12 repelling beads joined by 16 springs

Classical beads a to l move in a plane. Each of the springs ab, ag, al, bc, be, cd, ck, de, di, ef, fg, fh, hi, ij, jk, kl has the energy r²/2, and each of the 66 pairs of beads adds −ln r, r being their distance. Springs can cross. Enclose the lowest energy E₀.

Bounds are rounded outwards (lower ones down, upper ones up), the best c down, and energies in other dimensions up. Unless stated otherwise, gaps come from the printed bounds.

For any w > 0, −ln r ≥ m(w) − wr²/2 with m = (1 + ln w)/2, and equality at w = 1/r². Giving each pair a weight w leaves Σ m(w) plus a quadratic form in the positions, with the matrix Ω = L − L(w), where L is the springs' graph Laplacian and L(w) that of the weights. So Ω ⪰ 0 proves E₀ ≥ Σ m(w).

Equal weights. The degrees are 3, 3, 3, 3, 3, 3, 2, 2, 3, 2, 3, 2, and det(λ − L) = λ(λ − 2)(λ² − 6λ + 6)(λ² − 8λ + 14)(λ³ − 8λ² + 18λ − 10)². Its lowest nonzero root, 0.8299, must cover the eigenvalue 12w of L(w), so w = 0.06915 (rounded down) and E₀ ≥ −55.16.

Paths. There are 16, 26, 20, 4 pairs at graph distances D = 1, 2, 3, 4. Try w = c/D². By Cauchy–Schwarz a pair's r² is at most D times the sum of r² along a shortest path, so it loads each spring there by c/D, shared equally among such paths. The loads, divided by c, are
ag al fg fh hi ij jk kl: 1 + 3/2 + 4/3 + (3/2)/4 = 4.2083
ab ck di ef: 1 + 4/2 + 3/3 + (1/2)/4 = 4.125
bc be cd de: 1 + 3/2 + 4/3 + (1/2)/4 = 3.9583
Loads up to 1 keep Ω ⪰ 0, so c ≈ 0.2376. The unrounded c gives m ≈ −0.2185, −0.9117, −1.3171, −1.6048 and E₀ ≥ −59.97. Testing Ω directly allows c = 0.3349, for −48.64.

Free weights. E is convex in the Gram matrix of the beads, so its minimum in 11 dimensions is easy to find, and its unrounded distances give the best w, here rounded down.
pairs | D | r | w | m | r in 2D
ab ck di ef | 1 | 1.855 | 0.29 | −0.1189 | 1.50
ag al fg fh hi ij jk kl | 1 | 2.180 | 0.21 | −0.2803 | 2.33
bc be cd de | 1 | 1.885 | 0.281 | −0.1347 | 1.83
ac ae bf bk ci df dk ei | 2 | 3.211 | 0.0969 | −0.6670 | 3.08
af ak fi ik | 2 | 3.644 | 0.0752 | −0.7938 | 3.96
bd ce | 2 | 2.665 | 0.14 | −0.4831 | 2.59
bg bl cj cl dh dj eg eh | 2 | 2.849 | 0.123 | −0.5478 | 2.47
gh gl hj jl | 2 | 4.163 | 0.0577 | −0.9262 | 4.55
ad bi cf ek | 3 | 4.145 | 0.0582 | −0.9219 | 4.09
ah aj fj fl gi gk hk il | 3 | 5.119 | 0.0381 | −1.1338 | 5.56
bh bj cg ch dg dl ej el | 3 | 4.383 | 0.052 | −0.9783 | 4.23
ai fk | 4 | 5.154 | 0.0376 | −1.1404 | 5.60
gj hl | 4 | 5.887 | 0.0288 | −1.2737 | 6.43
Ω has the diagonal 1.774, 1.406, 1.406, 1.406, 1.406, 1.774, 1.01, 1.01, 1.774, 1.01, 1.774, 1.01, and exact elimination finds only the positive pivots 1.77, 1.12, 0.988, 0.987, 0.265, 0.872, 0.232, 0.261, 0.009, 0.02, 0.008. So E₀ ≥ −46.24. Weights of 14 digits (0.01 s) give −46.19, and with the best of 150 descents in 2D,
−46.19 ≤ E₀ ≤ −45.61.

Relative to the spring energy, which the virial theorem fixes at 33, the gap is 29% with equal weights, 44% with paths, 9.2% with the best c and 1.8% with free weights. The relaxed optimum spans 3 dimensions (numerically), with Σx² = 34.2, 34.2, 7.05 along its principal axes. The trial has Σx² = 39.7, 39.7. Of the gap, from unrounded values, 10.1% is the quadratic form Ω, and the tangents lose 89.9%, led by the rows of ab (27.0%), bg (25.4%) and ah (9.9%). The best energies found in 1D (−26.07) and in 3D (−46.18) obey the same bound.